Slowest relaxation of a stirred mixture of 4 species

N particles react by
2A ⇌ 2B, k = 9 forward, 1 back
A + B ⇌ 2B, k = 3 forward, 1 back
A + C ⇌ B + D, k = 18 forward, 4 back
A + D ⇌ B + D, k = 3 forward, 1 back
2C ⇌ C + D, k = 3 forward, 2 back
C + D ⇌ 2D, k = 3 forward, 2 back
at rates k·nn′/N, or k·n(n − 1)/N for like reactants. Bound the master equation's least nonzero decay rate Δ, over all compositions, as N → ∞.

All bounds are rounded outwards (lower ones down, upper ones up). The percentage width comes from the printed bounds.

Write dp/dt = −Hp/N. Detailed balance holds at A:B:C:D = 1:3:2:3, so H is similar to a sum of positive terms hᵢⱼ, one for each pair of particles. It conserves n(C) + n(D). Two particles: H = [[18,0,−2], [0,3,−2], [−18,−3,4]] on AA,AB,BB; H = [[18,0,−4], [0,3,−1], [−18,−3,5]] on AC,AD,BD; H = [[6,−2,0], [−6,5,−4], [0,−3,4]] on CC,CD,DD; and H = 0 on any other pair. So a pair term has norm at most 22.22.

Upper bounds. The fractions obey a′ = −18a² − 3ab − 18ac − 3ad + 3b² + 5bd, b′ = 18a² + 3ab + 18ac + 3ad − 3b² − 5bd, c′ = −18ac + 4bd − 3c² − cd + 2d², d′ = 18ac − 4bd + 3c² + cd − 2d². Near an equilibrium, linear observables are eigenfunctions up to an error of order 1/√N, so each nonzero eigenvalue x of the linearized dynamics is at least Δ. Among the species present, its matrix is minus the Jacobian. For absent species it is instead minus the rate matrix of one such particle in that background, which counts as lost when a reaction leaves two of them. A search for equilibria with low x gave these examples. By composition A:B:C:D,
1:3:0:0 has [[45,−15,0,0], [−45,15,0,0], [0,0,18,−12], [0,0,−18,12]]/4, x²(2x − 15)(x − 15) = 0, so Δ ≤ 15/2.
0:0:2:3 has [[9,−3,0,0], [−9,3,0,0], [0,0,3,−2], [0,0,−3,2]], x²(x − 5)(x − 12) = 0, so Δ ≤ 5.
1:3:4:6 has [[135,−45,18,−12], [−135,45,−18,12], [72,−24,48,−32], [−72,24,−48,32]]/14, x²(49x² − 910x + 2880) = 0, so Δ ≤ (65 − √1345)/7 ≤ 4.047.
1:3:2:3 has [[90,−30,18,−12], [−90,30,−18,12], [36,−12,33,−22], [−36,12,−33,22]]/9, x²(27x² − 525x + 1720) = 0, so Δ ≤ 4.171.

Lower bounds. H² sums products of pair terms that coincide (≥ 0), share one particle (T) or are disjoint (R ≥ 0). If T + tR ≥ κH for n particles and some fixed t, averaging over the n-subsets of N particles gives T + tR(n − 3)/(N − 3) ≥ κH(N − 2)/(n − 2). For large N the left side is at most H², so Δ ≥ κ/(n − 2). For n = 3, κ is the least generalized eigenvalue away from the zero mode. On the classes of connected states on which H acts:
AAA,AAB,ABB,BBB: H = [[54,0,−2,0], [0,24,−2,−6], [−54,−6,10,−6], [0,−18,−6,12]], T = [[1944,0,−84,12], [0,306,−30,−72], [−2268,−90,168,−54], [324,−216,−54,114]], 5κ³ − 286κ² + 4305κ − 18720 = 0, κ = 8.035
AAC,AAD,ABC,ABD,BBC,BBD: H = [[54,0,0,−4,−2,0], [0,24,0,−1,0,−2], [0,0,21,0,−2,−8], [−36,−6,0,11,0,−4], [−18,0,−3,0,4,0], [0,−18,−18,−6,0,14]], T = [[1944,0,0,−168,−72,16], [0,234,36,−21,0,−28], [0,144,180,36,−36,−96], [−1512,−126,54,168,72,−58], [−648,0,−54,72,0,24], [216,−252,−216,−87,36,142]], κ = −11.30
ACC,ACD,ADD,BCC,BCD,BDD: H = [[42,−2,0,0,−4,0], [−6,26,−4,0,−1,−8], [0,−3,10,0,0,−2], [0,0,0,6,−2,0], [−36,−3,0,−6,10,−4], [0,−18,−6,0,−3,14]], T = [[1080,−114,0,24,−114,32], [−342,390,−84,6,20,−124], [0,−63,72,0,9,−8], [72,6,0,0,−10,0], [−1026,60,36,−30,122,−36], [216,−279,−24,0,−27,136]], 407κ⁵ − 19672κ⁴ + 277528κ³ − 1168424κ² + 149184κ + 1131264 = 0, κ = −0.8426
CCC,CCD,CDD,DDD: H = [[18,−4,0,0], [−18,16,−8,0], [0,−12,14,−12], [0,0,−6,12]], T = [[252,−92,24,0], [−414,278,−160,72], [162,−240,238,−204], [0,54,−102,132]], (κ − 5)(2κ − 25)(κ − 20) = 0, κ = 5
That proves nothing.
For n = 4, t = 1, κ is the least generalized eigenvalue away from the zero mode. On the classes of connected states on which H acts:
AAAA,AAAB,AABB,ABBB,BBBB: H = [[108,0,−2,0,0], [0,63,−2,−6,0], [−108,−9,34,−6,−12], [0,−54,−12,21,−12], [0,0,−18,−9,24]], T + R = [[9720,0,−240,12,24], [0,3186,−132,−360,96], [−12960,−594,1200,−144,−360], [1296,−3240,−288,726,−312], [1944,648,−540,−234,552]], κ = 20.21
the 8 states connected to AAAC: κ = −6.661
the 9 states connected to AACC: κ = −1.916
the 8 states connected to ACCC: κ = 4.045
CCCC,CCCD,CCDD,CDDD,DDDD: H = [[36,−6,0,0,0], [−36,33,−12,0,0], [0,−27,30,−18,0], [0,0,−18,27,−24], [0,0,0,−9,24]], T + R = [[1224,−348,64,0,0], [−2088,1338,−632,192,0], [864,−1422,1276,−852,384], [0,432,−852,1038,−1008], [0,0,144,−378,624]], (κ − 10)(3κ − 70)(3κ − 110)(κ − 50) = 0, κ = 10
That proves nothing.

Lower bounds on Δ as n grows. Knabe's version uses only the n-particle gap ε and the pair term's norm, and the other columns are κ/(n − 2):
n | largest matrix | gap ε of H ≥ | Knabe (ε − 22.22)/(n − 2) | t = 0 | t = 1 | t = 100 | seconds
3 | 6 | 4.085 | none | fails (≈ −11) | fails (≈ −11) | fails (≈ −11) | 0.03
4 | 9 | 8.368 | none | fails (≈ −3.4) | fails (≈ −3.3) | fails (≈ −3.0) | 0.03
5 | 12 | 12.56 | none | fails (≈ −0.67) | fails (≈ −0.18) | 1.62 | 0.04
7 | 20 | 20.98 | none | 1.29 | 1.96 | 2.83 | 0.08
10 | 36 | 33.21 | 1.37 | 2.28 | 2.92 | 3.32 | 0.1
15 | 72 | 53.34 | 2.39 | 2.92 | 3.42 | 3.62 | 0.3
25 | 182 | 93.83 | 3.11 | 3.34 | 3.71 | 3.80 | 2

So 3.80 ≤ Δ ≤ 4.047, a width of 6.1% of the upper bound. A worst state (uncertified) at n = 25, t = 100 has mean composition 9:27:26:38%, against 7:21:29:43% for the best equilibrium above.